Exactly solvable pieces for the spin-1/2 Heisenberg model on a 1/4-depleted triangular lattice, J = (1, 1/2, 3/4)

Spins 1/2 sit on an infinite triangular lattice with 1/4 of its sites removed. Its 2D cell has nine sites (A, B1 to B6, C1, C2), and C2(1,−1) is C2 shifted by (1,−1) cells. Each cell's 18 bonds form three symmetry classes:
class 1, J₁ = 1: B1–C2(1,−1), B2–C1, B3–C2, B4–C1(0,−1), B5–C1(−1,0), B6–C2(0,−1) (making three-arm stars)
class 2, J₂ = 1/2: A–B1, A–B2, A–B3, A–B4, A–B5, A–B6 (making six-arm stars)
class 3, J₃ = 3/4: B1–B2, B1–B4, B2–B3, B3–B5, B4–B6, B5–B6 (making hexagons)
H = Σ J Sᵢ·Sⱼ counts each bond once, with ħ = 1. Bound the ground-state energy per site, e.

Decimal bounds are rounded outwards (lower ones down, upper ones up). Gaps and percentages come from the printed numbers.

Let cₖ be the mean of ⟨S·S⟩ over class k. The classes have 2/3, 2/3 and 2/3 bonds per site, so e = (2/3)c₁ + (1/3)c₂ + (1/2)c₃. An operator inequality on a small piece, averaged over its symmetry copies, constrains c₁, c₂ and c₃ in any state. Minimizing e under such constraints gives a lower bound. A piece's sites are numbered as listed, and a sum of spins shares its letter with its quantum number.

Single bonds allow −3/4 ≤ c₁, c₂, c₃ ≤ 1/4, so e ≥ −9/8, with the optimum c = (−3/4, −3/4, −3/4).

Stars.
(a) On the three-arm star {C1, B2, B4(0,1), B5(1,0)}, K = S₂+S₃+S₄ and T = S₁+K give S₁·K = (1/2)T(T+1) − (1/2)K(K+1) − 3/8, with minimum −5/4 at (K, T) = (3/2, 1) (next −3/4 at (1/2, 0), then 1/4 at (1/2, 1)). Its three bonds of class 1 give 3c₁ ≥ −5/4, which the last optimum's −9/4 violates.
(b) On the four-arm star {B1, A, B2, B4, C2(1,−1)}, K = S₂+S₃+S₄+S₅ and T = S₁+K give S₁·K = (1/2)T(T+1) − (1/2)K(K+1) − 3/8, with minimum −3/2 at (K, T) = (2, 3/2) (next −1 at (1, 1/2), then 0 at (0, 1/2)). Its bonds 1–5 (class 1), 1–2 (class 2) and 1–3, 1–4 (class 3) give c₁ + c₂ + 2c₃ ≥ −3/2, which the last optimum's −3 violates.
(c) On the six-arm star {A, B1, B2, B3, B4, B5, B6}, K = S₂+…+S₇ and T = S₁+K give S₁·K = (1/2)T(T+1) − (1/2)K(K+1) − 3/8, with minimum −2 at (K, T) = (3, 5/2) (next −3/2 at (2, 3/2), then −1 at (1, 1/2)). Its six bonds of class 2 give 6c₂ ≥ −2, which the last optimum's −9/2 violates.
By (a), (b) and (c), e = (5/36)(3c₁) + (1/4)(c₁ + c₂ + 2c₃) + (1/72)(6c₂) ≥ −25/144 − 3/8 − 1/36 = −83/144, now at c = (−5/12, −1/3, −3/8).

Simplices.
(d) On the triangle {A, B1, B2}, T = S₁+S₂+S₃ gives S₁·S₂ + S₁·S₃ + S₂·S₃ = (1/2)T(T+1) − 9/8, with minimum −3/4 at T = 1/2 (next 3/4 at 3/2). Its bonds 1–2, 1–3 (class 2) and 2–3 (class 3) give 2c₂ + c₃ ≥ −3/4, which the last optimum's −25/24 violates.
The new optimum also rests on a piece of an earlier kind.
(e) The three-arm star {B1, B2, B4, C2(1,−1)} has the levels of (a). Its bonds 1–4 (class 1) and 1–2, 1–3 (class 3) give c₁ + 2c₃ ≥ −5/4, which the last optimum's −7/6 satisfies.
By (a), (e) and (d), e = (1/6)(3c₁) + (1/6)(c₁ + 2c₃) + (1/6)(2c₂ + c₃) ≥ −5/24 − 5/24 − 1/8 = −13/24, now at c = (−5/12, −1/6, −5/12).

Complete multipartite pieces gain nothing, as c = (−5/12, −1/6, −5/12) still satisfies the one inequality kept for these pieces: 2c₂ + 2c₃ ≥ −2, from equal weights on the square {A, B1, B2, B4} (opposite corners first).

Pieces with weighted inner bonds.
(f) On the 5-site piece {B1, C2(1,−1), A, B2, B4}, K = S₄+S₅, L = S₃+K, M = S₂+L and T = S₁+M give 3S₁·M + S₃·K = (3/2)T(T+1) − (3/2)M(M+1) + (1/2)L(L+1) − (1/2)K(K+1) − 3/2, with minimum −4 at (K, L, M, T) = (1, 1/2, 1, 1/2) and (1, 3/2, 2, 3/2) (next −3 at (0, 1/2, 1, 1/2)). Its bonds 1–2 (class 1), 1–3, 3–4, 3–5 (class 2) and 1–4, 1–5 (class 3), counted with their weights, give 3c₁ + 5c₂ + 6c₃ ≥ −4, which the last optimum's −55/12 violates.
By (a), (e) and (f), e = (5/36)(3c₁) + (1/20)(c₁ + 2c₃) + (1/15)(3c₁ + 5c₂ + 6c₃) ≥ −25/144 − 1/16 − 4/15 = −181/360, now at c = (−5/12, −1/20, −5/12).

Trial states give upper bounds.
Point the spins in a plane, with A at 0°, B1 at 105°, B2 at 270°, B3 at 105°, B4 at 270°, B5 at 270°, B6 at 105°, C1 at 90°, C2 at 285° in every cell. Then c₁ = (1/4)cos 180°, c₂ = (1/8)cos 90° + (1/8)cos 105° and c₃ = (1/4)cos 165°, so e ≤ −0.2981.
Put B2, B4, B5 and C2 down and A, B1, B3, B6 and C1 up in every cell. Then 6 of 6, 3 of 6 and 6 of 6 bonds are antiparallel, so c = (−1/4, 0, −1/4) and e ≤ −7/24 < −0.2916.
On each antiparallel bond, with i up and j down, now apply exp(−2iθ SˣᵢSʸⱼ), and write s = sin θ, u = cos θ. These gates commute, and a partner of spin S shortens a site's mean spin by u^(2S). Summing 2S over a site's partners gives m = 3 (A, B1, B3, B6, C1, C2) and 4 (B2, B4, B5). With g = uᵐ⁻¹, a gated bond's ⟨S·S⟩ is multiplied by gᵢgⱼ + s(gᵢ + gⱼ), and any other's by u^(2S) for each partner that its ends don't share:
  c₁ = −(1/8)u⁴ − (1/8)u⁵ − (3/8)su² − (1/8)su³
  c₂ = (1/8)u² − (1/8)u⁵ − (1/8)su² − (1/8)su³
  c₃ = −(1/4)u⁵ − (1/4)su² − (1/4)su³
At s = 0.33, c ≈ (−0.3379, −0.0538, −0.3303) and e ≤ −0.4083.
Or isolate the braced square {A, B4, B1, B6}, the two-arm star {C1, B2, B5(1,0)} and the bond {B3, C2}, repeated in every cell. Rotation-averaged ground states make all other bonds vanish. On {A, B4, B1, B6}, K = S₃+S₄, L = S₂+K and T = S₁+L give (1/2)S₁·L + (3/4)S₂·K = (1/4)T(T+1) + (1/8)L(L+1) − (3/8)K(K+1) − 15/32, with minimum −9/8 at (K, L, T) = (1, 1/2, 0). On {C1, B2, B5(1,0)}, K = S₂+S₃ and T = S₁+K give S₁·K = (1/2)T(T+1) − (1/2)K(K+1) − 3/8, with minimum −1 at (K, T) = (1, 1/2). So e ≤ (−9/8 − 1 − 3/4)/9 = −23/72 < −0.3194.

Each row keeps the pieces above it, except in the last column. Gaps run from the exact fractions above to the −0.4083 of the gated state, relative to its magnitude.
pieces added | inequalities kept for these pieces (the strongest for each left side) | e ≥ | gap | e ≥ from these and single bonds
single bonds | 6 | −1.1250 | 176% | −1.1250
stars | 10 | −0.5764 | 41% | −0.5764
simplices | 1 | −0.5417 | 33% | −0.8750
complete multipartite pieces | 1 | −0.5417 | 33% | −0.9584
pieces with weighted inner bonds | 20 | −0.5028 | 23% | −0.6538
The last column also rests on:
  −4c₂ + c₃ ≥ −3/4, from weights 1 (2–3) and −2 (1–2, 1–3) on the triangle {A, B1, B2}
  for simplices, e = (2/3)c₁ + (1/3)c₃ + (1/6)(2c₂ + c₃) ≥ −1/2 − 1/4 − 1/8 = −7/8
  for complete multipartite pieces, e = (2/3)c₁ + (1/6)c₃ + (1/6)(2c₂ + 2c₃) ≥ −1/2 − 1/8 − 1/3 = −23/24
  for pieces with weighted inner bonds, e = (37/87)c₁ + (1/58)(−4c₂ + c₃) + (7/87)(3c₁ + 5c₂ + 6c₃) ≥ −37/116 − 3/232 − 28/87 = −455/696
Of the inequalities kept in all rows together, 24 aren't printed above, as no bound in the table needs them.

So −0.5028 ≤ e ≤ −0.4083. The gated state leaves slack 0.2363 in (a), 0.2515 in (e) and 0.7355 in (f). Multiplied by 5/36, 1/20 and 1/15, that is 35%, 13% and 52% of the gap of 0.0945. With e ≤ −0.4083, single bonds and the lettered inequalities force −0.417 ≤ c₁ ≤ −0.189; −0.334 ≤ c₂ ≤ 0.234; −0.531 ≤ c₃ ≤ −0.038.

Varying J₂ alone also uses:
  12c₂ + 3c₃ ≥ −13/4, from weights 2 (1–2, 1–3, 1–4, 1–5, 1–6, 1–7) and 1 (2–3, 4–5, 6–7) on the three-triangle windmill {A, B1, B2, B3, B5, B4, B6}
The bound is then a broken line:
J₂ | optimal c | e ≥
0 to 5/8 | (−5/12, −1/20, −5/12) | −35/72 − (1/30)J₂
5/8 to 2 | (−5/12, −15/76, −67/228) | −581/1368 − (5/38)J₂